Temple and Schur bounds for Mn₄ as a butterfly

All 4 sites are Mn³⁺ (s = 2). H = Σ J Sᵢ·Sⱼ over 5 bonds (model values, cm⁻¹):
J = 7 on 2–4
J = 6 on 1–2, 1–3, 1–4, 2–3
Bound E(S), the lowest energy of total spin S, and find the ground state's spin.

Bounds are rounded outwards (lower ones down, upper ones up), and the squared elements w and the terms of Schur's sum are rounded up. Errors and differences come from the printed numbers.

With S(…) summing spins, H is H₀ = 6 S₁·S(3,4) + 6 S(1,3,4)·S₂ plus V = S₂·S₄. If S(3,4) and S(1,3,4) have spins a and b, H₀ has Kambe's levels ε = −3 a(a+1) + 3 S(S+1) − 36. Also S₂·S₄ ≥ −2×(2 + 1) = −6.

By Weyl, a sector's nth level is at least its nth ε − 6; ρ is this bound for n = 2. Its first Kambe state has ⟨H⟩ = η ≥ E, where each bond of V adds J × projection factors × the dot product of the groups it joins. V's squared elements w to other states follow from 6j symbols, and only nonzero ones are listed. Temple gives E ≥ η − Σw/(ρ − η) if η < ρ. The Schur complement gives E ≥ L if L < ρ and Σ w/(ε − 6 − L) ≤ η − L.

S = 0, 5 multiplets: (a, b) = (4, 2) at ε = −96, (3, 2) at −72, (2, 2) at −54, (1, 2) at −42, …
  η = −96 + 1×(5/6)×(−6) = −101, and ρ = −78.
  To (3, 2) at −72: w < 1.286
  Temple: E ≥ −101 − 1.286/23 ≥ −101.0560.
  Schur: L = −101.0558 works, as 1.286/23.0558 ≤ 0.05578 ≤ 0.0558.

S = 1, 12 multiplets: (a, b) = (4, 2) at ε = −90, (4, 3) at −90, (3, 1) at −66, (3, 2) at −66, …
  η = −90 + 1×(5/6)×(−5) = −565/6, between −94.16667 and −94.16666. The lowest ε is degenerate, so Weyl's E ≥ −96 stands.

Diagonalization certifies −101.049529 ≤ E(0) ≤ −101.049528. Errors from that upper end, relative to η − E ≈ −101 + 101.049528 = 0.049528, with Schur and Ritz keeping the lowest Kambe states exactly:
  Weyl: ≥ −102 (1919%)
  Temple: ≥ −101.0560 (13%)
  1 state: ≥ −101.0558 (13%), ≤ −101 (100%)
  2 states: ≥ −101.049548 (0.040%), ≤ −101.04935 (0.36%)
  3 states: ≥ −101.049529 (<0.01%), ≤ −101.049528 (<0.01%)
Second-order perturbation theory, −101 − 1.286/24 ≈ −101.0536, is too low by 8.2% of η − E.

For other spins Weyl gives E(2) ≥ −84 from (4, 2), E(3) ≥ −66 from (4, 2), E(4) ≥ −42 from (4, 2), and no less for the rest. So S = 0 is lowest, by between −96 + 101.049528 = 5.049528 and −94.16666 + 101.049529 = 6.882869 cm⁻¹.